Gap of an XYZ ferromagnet at its factorizing field on the tetragonal lattice

Spins ½ sit on the tetragonal lattice (each site has 4 in-plane bonds and 2 interlayer bonds). H sums a term h over the bonds: P + (3/2)Q on in-plane bonds and (1/2)P + (3/4)Q on interlayer bonds, where P projects on |↑↑⟩ − 2|↓↓⟩ and Q on the singlet. Bound the least nonzero level Δ in the limit of large tori.

All bounds are rounded outwards (lower ones down, upper ones up). The percentage width comes from the printed bounds.

In Pauli matrices, h = 5/8 − (23/40)XX′ − (7/40)YY′ − (1/8)ZZ′ − (3/20)(Z + Z′) on in-plane bonds and h = 5/16 − (23/80)XX′ − (7/80)YY′ − (1/16)ZZ′ − (3/40)(Z + Z′) on interlayer bonds. The two uniform products of |↑⟩ ± (√2/2)|↓⟩ have zero energy, and overlap by 1/3 per site.

Upper bounds. Call one ground state's spin 0 and the orthogonal spin 1. Then h on in-plane bonds gives 01 the energy 23/20 and 11 the energy 1/5, with amplitude −7/20 for 01 ↔ 10 and −√2/5 for 01 ↔ 11; h on interlayer bonds gives 01 the energy 23/40 and 11 the energy 1/10, with amplitude −7/40 for 01 ↔ 10 and −√2/10 for 01 ↔ 11. Waves of a few flips become orthogonal to both ground states on large tori. One flip spread evenly over all sites costs 4 × 4/5 + 2 × 2/5 = 4. The normalized uniform waves of one flip, two on in-plane bonds and two on interlayer bonds have the matrix [[4,−4/5,−√2/5], [−4/5,47/5,0], [−√2/5,0,209/20]], whose lowest level gives Δ ≤ 3.88. Bloch waves of all configurations within 1, 2 moves of one flip (4, 28 per cell, 0.05 s) give 3.88, 3.86, and 97.1% of the best one's weight is on single flips. Allowing up to 4 moves gains nothing in the first 3 digits.

Lower bounds come from H² ≥ γH. In H², products of disjoint bonds are ≥ 0, and adjacent ones obey {h,h′} ≥ −c(h + h′), with c set by the worse parity sector of three spins:
in-plane then in-plane, on ↓↑↑, ↑↓↑, ↑↑↓, ↓↓↓: h + h′ = [[19,−15,0,−8], [−15,30,−15,0], [0,−15,19,−8], [−8,0,−8,32]]/20, {h,h′} = [[120,−285,289,−248], [−285,450,−285,240], [289,−285,120,−248], [−248,240,−248,512]]/400, c = 169/380
in-plane then interlayer, on ↓↑↑, ↑↓↑, ↑↑↓, ↓↓↓: h + h′ = [[34,−30,0,−8], [−30,45,−15,0], [0,−15,23,−16], [−8,0,−16,48]]/40, {h,h′} = [[120,−285,289,−248], [−285,450,−285,240], [289,−285,120,−248], [−248,240,−248,512]]/800, c = 0.3151 ≤ 0.316
interlayer then interlayer, on ↓↑↑, ↑↓↑, ↑↑↓, ↓↓↓: h + h′ = [[19,−15,0,−8], [−15,30,−15,0], [0,−15,19,−8], [−8,0,−8,32]]/40, {h,h′} = [[120,−285,289,−248], [−285,450,−285,240], [289,−285,120,−248], [−248,240,−248,512]]/1600, c = 169/760
Also h ≤ h² ≤ (3/2)h on in-plane bonds and (1/2)h ≤ h² ≤ (3/4)h on interlayer bonds. So the weakest bonds, the in-plane ones, are left with γ = 1 − 6 × 169/380 − 4 × 0.316 ≈ −2.9, which proves nothing.

Knabe's argument squares the star of bonds at each site, which counts each adjacent pair once and each h² twice. The star of 6 has gap ≥ 0.549. Then the weakest bonds, the in-plane ones, are left with γ = 0.549 + 0.549 − 3/2 ≈ −0.40, which proves nothing.
The squares of bonds have gap ≥ 0.798 (a root of 400x⁴ − 3600x³ + 11106x² − 13707x + 5535) or ≥ 1.212 (a root of 50x³ − 475x² + 1314x − 984). Square each instead, correct the count of h², and pay c for the adjacent pairs left over. Then the weakest bonds, the in-plane ones, are left with γ = 2 × 0.798 + 2 × 1.212 − 9/2 − 2 × 169/380 ≈ −1.4, which proves nothing.

A semidefinite program instead splits H² − γH, sharing out its nearby products and each P and Q among clusters so that every cluster's operator is ≥ 0:
clusters added | shapes so far | unknown weights | Δ ≥ | seconds
three connected sites | 4 | 10 | fails (≈ −2.4) | 0.02
a site with its neighbours and all their mutual bonds | 5 | 18 | 0.435 | 0.1
loops of 4 sites | 7 | 29 | 1.34 | 0.2
all connected sets of 4 | 21 | 125 | 1.35 | 0.3
all connected sets of 5 | 80 | 839 | 1.92 | 2
two loops with a common bond, up to 7 sites | 85 | 918 | 3.14 | 3
Without the products of disjoint bonds, the last row would give 0.435.

So 3.14 ≤ Δ ≤ 3.86, a width of 19% of the upper bound.